A spin-8 Bose gas with collision energies 6, 4, 7, 2, 7, 0, 5, 5, 5: bounds for all particle numbers

N bosons of spin f = 8 share one spatial mode, so each has 17 states. With n_F the number of pairs of total spin F = 0, 2, 4, 6, 8, 10, 12, 14, 16,
H = 6 n₀ + 4 n₂ + 7 n₄ + 2 n₆ + 7 n₈ + 5 n₁₂ + 5 n₁₄ + 5 n₁₆.
Bound the ground-state energy E_N for every N, and the energy per pair e = lim 2E_N/N².

Bounds are rounded outwards (lower ones down, upper ones up), and the certificate's constant and x_F terms down. Gaps and percentages come from the printed numbers, and pair fractions are rounded to sum to 1.

The energy per pair is linear in the fractions x_F of pairs with each F, and any condensate bounds it from above. In one Zeeman state the x_F are squared Clebsch–Gordan coefficients, and the energies are about 5 for |8⟩, 5 for |7⟩, 5 for |6⟩, 3.618 for |5⟩, 4.726 for |4⟩, 4.104 for |3⟩, 4.677 for |2⟩, 4.499 for |1⟩ and 4.594 for |0⟩. The lowest has x = (0, 0, 0, 0, 0, 286/1035, 364/2001, 91/465, 2800/8091). Among all superpositions of two Zeeman states, the following have the two lowest interior minima. The state √p |6⟩ + √(1 − p) |−5⟩ has at most 5 p² + (749/207) (1 − p)² + 5.0686 p(1 − p), which is at most 3.288 at p = 0.305. The state √p |7⟩ + √(1 − p) |−3⟩ has at most 5 p² + 4.1045 (1 − p)² + 5.8721 p(1 − p), which is at most 3.683 at p = 0.361. Varying all 17 amplitudes gives e ≤ 3.288, with x ≈ (0, 0.093, 0, 0.097, 0, 0.266, 0.212, 0.128, 0.204).

For k = 1, …, 16, the rank-k multipole's square, N + 2 Σ R_k(F) n_F with the 6j symbol R_k(F) = 17{8 8 F; 8 8 k}, isn't negative. So G_k = Σ R_k(F) x_F ≥ −1/(N − 1), which tends to 0. Minimizing over the x_F under such conditions bounds e from below. Start from e ≥ 0 at x₁₀ = 1, and each time impose the violated one that gains most. Only the closest runners-up are named, and bounds come from the unrounded minima.
1. G₉ = (−17480 x₀ + 5175 x₂ + 690 x₄ − 3915 x₆ + 5084 x₈ − 5309 x₁₀ + 5110 x₁₂ + 2761 x₁₄ + 64 x₁₆)/17480 is −0.304 there. Imposing G₉ ≥ 0 gives e ≥ 2.025, at x₂ ≈ 0.506 and x₁₀ ≈ 0.494. In its place, G₂ (which was −0.42) would give 1.261, G₁ (which was −0.24) would give 1.049 and G₅ (which was −0.33) would give 0.938.
2. G₁ = (−72 x₀ − 69 x₂ − 62 x₄ − 51 x₆ − 36 x₈ − 17 x₁₀ + 6 x₁₂ + 33 x₁₄ + 64 x₁₆)/72 is −0.602 there. Imposing G₁ ≥ 0 gives e ≥ 2.732, at x₁₀ ≈ 0.4535, x₁₂ ≈ 0.3825 and x₁₄ ≈ 0.1640. In its place, G₅ (which was −0.38) would give 2.649, G₃ (which was −0.23) would give 2.410 and G₁₀ (which was −0.27) would give 2.393.
3. G₂ = (2280 x₀ + 1999 x₂ + 1390 x₄ + 565 x₆ − 300 x₈ − 965 x₁₀ − 1126 x₁₂ − 415 x₁₄ + 1600 x₁₆)/2280 is −0.411 there. Imposing G₂ ≥ 0 gives e ≥ 2.957, at x₂ ≈ 0.141, x₁₀ ≈ 0.380, x₁₂ ≈ 0.250 and x₁₆ ≈ 0.229. In its place, G₅ (which was −0.051) would give 2.846.
4. G₅ = (−65208 x₀ − 28457 x₂ + 18326 x₄ + 24409 x₆ − 8844 x₈ − 21593 x₁₀ + 14586 x₁₂ + 5577 x₁₄ + 10816 x₁₆)/65208 is −0.093 there. Imposing G₅ ≥ 0 gives e ≥ 3.136, at x₂ ≈ 0.0925, x₆ ≈ 0.0974, x₁₀ ≈ 0.2957, x₁₂ ≈ 0.2853 and x₁₆ ≈ 0.2291. In its place, G₁₀ (which was −0.020) would give 3.062.
5. G₆ = (136344 x₀ + 33787 x₂ − 57638 x₄ − 14231 x₆ + 48156 x₈ − 12701 x₁₀ − 29146 x₁₂ + 47489 x₁₄ + 10816 x₁₆)/136344 is −0.0576 there. Imposing G₆ ≥ 0 gives e ≥ 3.192, at x₂ ≈ 0.0944, x₆ ≈ 0.1173, x₁₀ ≈ 0.2723, x₁₂ ≈ 0.2068, x₁₄ ≈ 0.1261 and x₁₆ ≈ 0.1831. In its place, G₇ (which was −0.012) would give 3.148.
6. G₁₀ ≈ x₀ − 0.4232 x₂ + 0.212 x₄ − 0.0932 x₆ + 0.0551 x₈ − 0.1218 x₁₀ + 0.343 x₁₂ + 0.0667 x₁₄ + 0.0009 x₁₆ is −0.0045 there. Imposing G₁₀ ≥ 0 gives e ≥ 3.212, at x₀ ≈ 0.002, x₂ ≈ 0.093, x₆ ≈ 0.116, x₁₀ ≈ 0.270, x₁₂ ≈ 0.212, x₁₄ ≈ 0.123 and x₁₆ ≈ 0.184.
All 16 now hold. As Σ x_F = 1,
6 x₀ + 4 x₂ + 7 x₄ + 2 x₆ + 7 x₈ + 5 x₁₂ + 5 x₁₄ + 5 x₁₆ ≥ 3.2126 + 4.5865 G₉ + 0.32923 G₁ + 1.6299 G₂ + 0.84138 G₅ + 2.3989 G₆ + 4.5157 G₁₀ + 2.7165 x₄ + 1.8503 x₈,
so for every N, 3.2126 N(N − 1) − 14.30161 N ≤ 2E_N ≤ 3.288 N(N − 1). This certificate is rounded.

Unrounded, the best condensate has, for k ≤ 8, G₁ ≈ 0.037, G₂ ≈ 0.0083, G₃ ≈ 0.043, G₄ ≈ 0.17, G₅ ≈ 0.00033, G₆ ≈ 0.0033, G₇ ≈ 0.050, G₈ ≈ 0.074. With its energy rounded up to 3.288, the excess of 0.0754 over 3.2126 comes from the certificate's terms (multiplier times value in the unrounded state), led by 4.5865·0.00796 for G₉ (48%), 1.6299·0.00833 for G₂ (18%), 0.32923·0.0374 for G₁ (16%), 2.3989·0.00334 for G₆ (11%) and 4.5157·0.000878 for G₁₀ (5%). The other 2% is rounding and smaller terms.

Any q of the bosons have at least the q-particle ground energy, so that energy per pair also bounds e. It can be taken for the plain H, or after subtracting the best multiples of the G_k.
q | levels | e ≥, plain | e ≥, with G_k | gap | time
2 | 9 | 0.000 | 3.212 | 7.0% | 3 ms
3 | 41 | 1.649 | 3.213 | 6.9% | 0.3 s
4 | 177 | 2.173 | 3.213 | 6.9% | 1 s
Gaps are shares of 223/51 − 3.288, the gain over the mean pair energy. So 3.213 ≤ e ≤ 3.288, with the lower bound from the row q = 3, whose own certificate isn't printed. With the energy capped at that upper bound, the linear program proves that the optimal condensate has x₀ ≤ 0.010 and a spin per boson, √(72 G₁), of at most 2.67.

At finite N, the bounds on E_N are:
N | ≥ (same certificate) | ≥ (linear program at this N) | ≤ (diagonalization) | ≤ (condensate)
4 | −9.4 | 1.6 | 13.1 | 19.8
5 | −3.7 | 6.3 | 24.7 | 32.9
6 | 5.2 | 17.0 | 39.7 | 49.4
8 | 32.7 | 47.7 | 79.9 | 92.1